Nucleation of superconductivity in a film in a stepped magnetic field

The linearized Ginzburg–Landau operator H = −∂²/∂x² + (−i∂/∂y − A(x))² + V(x) acts in the continuum strip, with ∂ψ/∂x = 0 at x = 0 and ∂ψ/∂x = 0 at x = 4. The field B = A′ is 0 for 0 < x < 1, 2 for 1 < x < 2 and 0.5 for 2 < x < 4, and A(0) = 0. V is −0.5 for 2 < x < 4, and otherwise 0. Enclose E, the bottom of the spectrum.

Bounds are rounded outwards (lower ones down, upper ones up), and the least values of G and the parabolas' minima are rounded down. Gaps come from the printed numbers.

Here A = 0, 2x − 2 and ½x + 1 in turn. For ψ = e^(iky)f(x), the potential for f is (A − k)² + V, with lowest level E(k).

From above, take f = −9 + 10x − x² on 1 < x < 4, and 0 elsewhere.
x | ∫f² | ∫f′² | ∫Af² | ∫A²f²
1 to 2 | 263/15 | 148/3 | 389/15 | 4316/105
2 to 4 | 4246/15 | 104/3 | 11071/15 | 204166/105
The best k is ⟨A⟩ ≈ 2.54158, with energy 0.2794 + 6.6053 − 6.4596 − 0.4708 (the last from V), so E ≤ −0.045.

At k = 2.6, for any continuous F, expanding ∫(f′ + Ff)² ≥ 0 bounds E(k) by the least of G = F′ − F² + (A − 2.6)² + V.
x | F | G | least
0 to 0.25 | −5.2x | 1.56 − 27.04x² | −0.130
0.25 to 0.5 | −0.59 − 2.84x | 3.5719 − 3.3512x − 8.0656x² | −0.121
0.5 to 0.75 | −1.33 − 1.36x | 3.6311 − 3.6176x − 1.8496x² | −0.123
0.75 to 1 | −1.9 − 0.6x | 2.55 − 2.28x − 0.36x² | −0.090
1 to 1.25 | −3.26 + 0.76x | 11.2924 − 13.4448x + 3.4224x² | −0.167
1.25 to 1.5 | −3.91 + 1.28x | 7.1519 − 8.3904x + 2.3616x² | −0.121
1.5 to 1.75 | −4.03 + 1.36x | 6.2791 − 7.4384x + 2.1504x² | −0.154
1.75 to 2 | −4.03 + 1.36x | 6.2791 − 7.4384x + 2.1504x² | −0.153
2 to 2.25 | −4.67 + 1.68x | −18.0689 + 14.0912x − 2.5724x² | −0.177
2.25 to 2.5 | −2.96 + 0.92x | −5.7816 + 3.8464x − 0.5964x² | −0.147
2.5 to 2.75 | −2.26 + 0.64x | −2.4076 + 1.2928x − 0.1596x² | −0.174
2.75 to 3 | −1.93 + 0.52x | −1.1449 + 0.4072x − 0.0204x² | −0.180
3 to 3.25 | −1.81 + 0.48x | −0.7361 + 0.1376x + 0.0196x² | −0.147
3.25 to 3.5 | −1.55 + 0.4x | 0.0575 − 0.36x + 0.09x² | −0.162
3.5 to 3.75 | −1.27 + 0.32x | 0.7671 − 0.7872x + 0.1476x² | −0.180
3.75 to 4 | −1.12 + 0.28x | 1.0856 − 0.9728x + 0.1716x² | −0.150
The boundary terms have the right sign, as F(0) = 0 ≥ 0 and F(4) = 0 ≤ 0, so E(2.6) ≥ −0.180, against an uncertified estimate of −0.100.

A ranges from 0 to 3, and beyond those k the potential only rises. In between, E(k) − k² is a minimum of functions linear in k, so it's concave and lies above its chords. Fine step potentials bound E(k) at each node:
k | E(k) ≥ | parabola below E back to the last node (rounded) | its minimum
0 | 0.566 | – | –
1.6 | 0.576 | k² − 1.5938k + 0.5660 | −0.070 at 0.80
2.5 | −0.095 | k² − 4.84556k + 5.76889 | −0.101 at 2.42
2.6 | −0.100 | k² − 5.1500k + 6.5300 | −0.101 at 2.58
3 | 0.050 | k² − 5.2250k + 6.7250 | −0.101 at 2.61
The weakest stretch, 1.6 to 2.5, gives E ≥ −0.101.

Finite elements at k = 2.58 give E ≤ −0.100012. Adding nodes where the bound is weakest, with each E(k) bounded to five places:
nodes | weakest k | lower | gap/max abs(B) | seconds
2 | 1.59 | −2.0 | 0.95 | 0.09
4 | 2.60 | −0.1057 | 0.0028 | 0.1
7 | 2.57 | −0.100084 | 3.6e-5 | 0.2
8 | 2.58 | −0.100044 | 1.6e-5 | 0.2
With 8 nodes, the parabolas stay above the unrounded upper bound outside [2.56, 2.6], so any minimizing k lies there.

At k = 2.58, ⟨x⟩ ≈ 3.19, ⟨(A − k)²⟩ ≈ 0.111 and E″ ≈ 1.7, and the regions hold 4.1e-4, 0.03358 and 0.96601 of the state (uncertified). The commutator bound H ≥ B + V ≥ 0 is false here, as it omits a boundary term.